Temple's bound for an excited level of H₁₀⁹⁺ as a pentagonal prism

Nuclei 1–5 (charge 1) are at height z = 0.75, 1.275 from the z axis, at azimuths 0°, 72°, …, 288°; nuclei 6–10 (charge 1) are at height z = −0.75, 1.275 from the z axis, at azimuths 0°, 72°, …, 288°. They are held fixed. An electron in ℝ³, at distances r₁, …, r₁₀ from them, has H = −½Δ − 1/r₁ − … − 1/r₁₀ in atomic units. We enclose the lowest level E that transforms like z under D₅h, about the centroid, from a trial function's mean ⟨H⟩ and variance σ².

Bounds are rounded outwards (lower ones down, upper ones up), and gaps come from the printed numbers. Each basis's ⟨H⟩ and Eckart's numerator are rounded up, and ρ and Eckart's denominator down.

The point group D₅h makes all 10 sites equivalent. The distances, which the sums use unrounded, are
site | to 1–10 | others' charge/distance, summed
1 | 1.50 (×2), 1.5, 2.12 (×2), 2.43 (×2), 2.85 (×2) | 4.47

All trial functions below have E's symmetry. If ρ is at most the next level of that symmetry, then ⟨(H−E)(H−ρ)⟩ ≥ 0, so E ≥ ⟨H⟩ − σ²/(ρ − ⟨H⟩) once ⟨H⟩ < ρ. Birman–Schwinger with N Sturmian shells on each of the 10 sites and a bounded tail certifies these floors under the first three such levels:
N | lowest | second | third | time
2 | −8.06 | −6.38 | −6.15 | 10 ms
4 | −5.00 | −3.34 | −3.11 | 10 ms
6 | −4.82 | −2.86 | −2.78 | 20 ms
8 | −4.80 | −2.84 | −2.74 | 40 ms
12 | −4.79 | −2.84 | −2.72 | 0.2 s
19 | −4.787 | −2.835 | −2.718 | 4.7 s
So take ρ = −2.84.

As a first trial function u, add up
2e^(−0.3rᵢ²) + 10e^(−1.5rᵢ²) + 2e^(−10rᵢ²) for i = 1–5, and its negative for i = 6–10.
With T = −½Δ and V = T − H, normalized u has ⟨T⟩ = 1.41, ⟨V⟩ = 5.98, ‖Tu‖² = 4.37, 2⟨Tu,Vu⟩ = 21.08 and ⟨V²⟩ = 38.62. So ⟨H⟩ is in [−4.57, −4.56] and σ² = ‖Hu‖² − ⟨H⟩² ≈ 4.37 − 21.08 + 38.62 − 20.87, from unrounded integrals, is at most 1.05, which gives E ≥ −4.57 − 1.05/1.72 ≥ −5.19.

Now give each site Gaussians with exponents 0.03×2.5ʲ, j = 0–32 for s, 0–16 for p, 0–7 for d and 2–5 for f, and keep their combinations of that symmetry; the interval integrals take 22 s. Temple uses the Ritz vector, and Lehmann's bound is Temple's maximized over the basis, which grows in j or in angular momentum, whichever gives the smaller σ². The split is the percentage of σ² within 0.06 of a site, from 0.06 to 0.6, and beyond 0.6 (uncertified).
basis | size | ⟨H⟩ | σ² ≤ | split | Temple | Lehmann | its gap/(−E)
s, j≤4 | 5 | −4.608 | 1.11 | 26/43/31 | −5.24 | −5.04 | 9.0%
s, j≤7 | 8 | −4.635 | 0.672 | 41/17/42 | −5.01 | −4.91 | 5.7%
sp, j≤7 | 24 | −4.7792 | 0.322 | 76/14/10 | −4.946 | −4.877 | 2.0%
sp, j≤11 | 36 | −4.7799 | 0.0914 | 57/8/35 | −4.828 | −4.809 | 0.61%
sp, j≤16 | 51 | −4.77999 | 0.0461 | 14/16/70 | −4.8038 | −4.7893 | 0.19%
spd, j≤16 | 75 | −4.78562 | 0.00675 | 78/7/15 | −4.7891 | −4.7886 | 0.062%
spd, j≤21 | 80 | −4.785620 | 0.00220 | 31/22/47 | −4.78676 | −4.78623 | 0.013%
spdf, j≤21 | 96 | −4.785696 | 0.000609 | 87/4/9 | −4.78601 | −4.78599 | 0.0061%
spdf, j≤26 | 101 | −4.7856967 | 0.000139 | 42/16/42 | −4.785769 | −4.785752 | 0.0012%
spdf, j≤32 | 107 | −4.7856967 | 8.85×10⁻⁵ | 9/26/65 | −4.785743 | −4.785727 | 0.00063%
In the last row Temple's bound is 8.85×10⁻⁵/1.95 ≈ 4.5×10⁻⁵ under ⟨H⟩, and beats the Sturmian floor −4.787.

Raising the top exponent from 6.8×10⁶ to 6.7×10⁸ divides σ² by 4.4 and lifts Temple's bound by 0.00024, while the unrounded ⟨H⟩ moves by less than 10⁻⁹. In the row sp, j≤16, Lehmann's vector cuts Temple's error, measured from −4.7856967, 5.0-fold although only 92% of it is the wanted state; 8% is the last row's second Ritz state, at −2.83.

Leaving out some of the 107 functions moves the two unrounded bounds as follows:
left out | ⟨H⟩ rises by | Lehmann falls by
j>11 | 2.6×10⁻⁶ | 0.022
exponents up to 0.075 | 3.0×10⁻⁷ | 1.6×10⁻⁶
p | 0.0018 | 0.0039
d | 0.00078 | 0.00072
f | 7.7×10⁻⁵ | 0.00025

The second level's floor from N = 2, −6.38, is under E itself and can't serve as ρ. With ρ = −3.34 from N = 4, Temple's last gap would be 6.1×10⁻⁵ in place of 4.5×10⁻⁵. Lehmann's method with two levels under ρ = −2.72 gives E ≥ −4.785743, no gain. Its floor for the second level of this symmetry is no better than the Sturmian one, which, with the second Ritz value, puts that level in [−2.83500, −2.83463], which is [1.95069, 1.95110] above E. By Eckart's inequality, at most (⟨H⟩ − E)/(ρ − E) ≤ 3.1×10⁻⁵/1.94 ≤ 1.6×10⁻⁵ of the last Ritz vector's squared norm lies outside the true state. Altogether −4.785727 ≤ E ≤ −4.7856967.